Rydberg blockade on a 27-site patch of the kagome lattice, at detuning Δ = 1

27 atoms sit on a triangular grid of spacing 1 (dots are empty):
 .   .   1   2   3   4   .   .
   .   .   5   .   6   .   .
 .   7   8   9  10  11  12   .
   .  13   .  14   .  15   .
16  17  18  19  20  21  22  23
  24   .  25   .  26   .  27
A radius of 1.9 blockades 75 pairs. No such pair may be doubly excited. In units of half the Rabi frequency, H = −Σ σˣᵢ − Δk on the allowed configurations, where k counts excited atoms and Δ = 1. Bound the lowest energy E₀.

Bounds, including those on Hψ/ψ, ⟨k⟩ and the cliques' levels, are rounded outwards (lower ones down, upper ones up). Widths come from the printed bounds.

Keeping the blockade only inside the cliques {1,2,5}, {3,4,6}, {7,8,13}, {9,10,14}, {11,12,15}, {16,17,24}, {18,19,25}, {20,21,26}, {22,23,27} enlarges the space, which can only lower the energy. Each clique is then a superatom whose drive grows as √size, with lowest level −(1 + √(1 + 4×3))/2 > −2.303, so E₀ ≥ −9×2.303 = −20.727.

Off-diagonal elements are ≤ 0, so E₀ ≥ min Hψ/ψ for any ψ > 0 (Barta). The N(k) configurations with k excitations leave at most F(k) atoms free to be excited. Take ψ = 0.77ᵏ. Then Hψ/ψ (last column) is lowest for an excited set that leaves the most free:
k | N | such a set | its free atoms | F | −k/0.77 − k − 0.77F ≥
0 | 1 | {} | {1…27} | 27 | −20.79
1 | 27 | {1} | {3,4,6,7,9…27} | 23 | −20.01
2 | 276 | {1,7} | {3,4,6,9,10,11,12,14,15,16,18…27} | 20 | −20
3 | 1384 | {1,7,16} | {3,4,6,9,10,11,12,14,15,18…23,25,26,27} | 18 | −20.76
4 | 3718 | {24,25,26,27} | {1…15} | 15 | −20.75
5 | 5582 | {1,3,7,9,16} | {11,12,15,18,20,21,22,23,25,26,27} | 11 | −19.97
6 | 4836 | {1,3,7,9,16,18} | {11,12,15,20,21,22,23,26,27} | 9 | −20.73
7 | 2522 | {13,14,15,24,25,26,27} | {1…6} | 6 | −20.72
8 | 771 | {1,3,7,9,11,16,18,20} | {22,23,27} | 3 | −20.7
9 | 108 | {1,3,7,9,11,16,18,20,22} | {} | 0 | −20.69
So this ψ gives E₀ ≥ −20.79. From above, ψ = 1.1ᵏ weights the rows by N×1.21ᵏ ≈ 1, 32.7, 404, 2452, 7970, 14,478, 15,177, 9577, 3543, 600. The unrounded weights give ⟨k⟩ ≥ 5.611, so E₀ ≤ −(1 + 2/1.1)⟨k⟩ ≤ −15.81.

Now let ψ be any function of k. Barta gives E₀ ≥ −20.54 if every ratio r(k) = ψ(k+1)/ψ(k) has F(k)r(k) ≤ 20.54 − k − k/r(k−1). Rounding each down:
  r(0) = 20.54/27 → 0.7607
  r(1) = (20.54 − 1 − 1/0.7607)/23 → 0.7924
  r(2) = (20.54 − 2 − 2/0.7924)/20 → 0.8008
  r(3) = (20.54 − 3 − 3/0.8008)/18 → 0.7663
  r(4) = (20.54 − 4 − 4/0.7663)/15 → 0.7546
  r(5) = (20.54 − 5 − 5/0.7546)/11 → 0.8103
  r(6) = (20.54 − 6 − 6/0.8103)/9 → 0.7928
  r(7) = (20.54 − 7 − 7/0.7928)/6 → 0.785
  r(8) = (20.54 − 8 − 8/0.785)/3 → 0.7829
and finally 20.54 − 9 − 9/0.7829 ≈ 0.044 ≥ 0. This is a tridiagonal eigenproblem with squared off-diagonals (k+1)F(k) = 27, 46, 60, 72, 75, 66, 63, 48, 27. Rayleigh's upper bound replaces F(k) by its mean (k+1)N(k+1)/N(k), giving 27, 2²×276/27 ≈ 40.9, 3²×1384/276 ≈ 45.1, 4²×3718/1384 ≈ 43.0, 5²×5582/3718 ≈ 37.5, 6²×4836/5582 ≈ 31.2, 7²×2522/4836 ≈ 25.6, 8²×771/2522 ≈ 19.6, 9²×108/771 ≈ 11.3.

Barta's and Rayleigh's bounds, each optimized separately, with parameters counted after symmetry and widths relative to the 8.0931 that driving provably gains below −9:
  ψ(k), from the two tridiagonal eigenvalues (9 parameters): [−20.5387, −15.9388], 57%
  a factor per excited atom (14 parameters, 0.2 s): [−20.7250, −16.9559], 47%
  × a function of k (22 parameters, 0.5 s): [−19.7206, −16.9647], 34%
  × a factor per free atom (36 parameters, 1 s): [−17.9234, −17.0699], 11%
  × pair factors at distance 2 in the blockade graph (100 parameters, 20 s): [−17.3505, −17.0866], 3.3%
  eigenvector (all 19,225 configurations, 0.1 s): [−17.0932, −17.0931]

Elsewhere ψ(k) gives [−5.69, −5.20] at Δ = −4, [−15.40, −11.81] at Δ = 0, [−26.89, −22.50] at Δ = 2 and [−181.35, −180.56] at Δ = 20. For large Δ the ends approach −9Δ − 27/Δ and −9Δ − 11.3/Δ.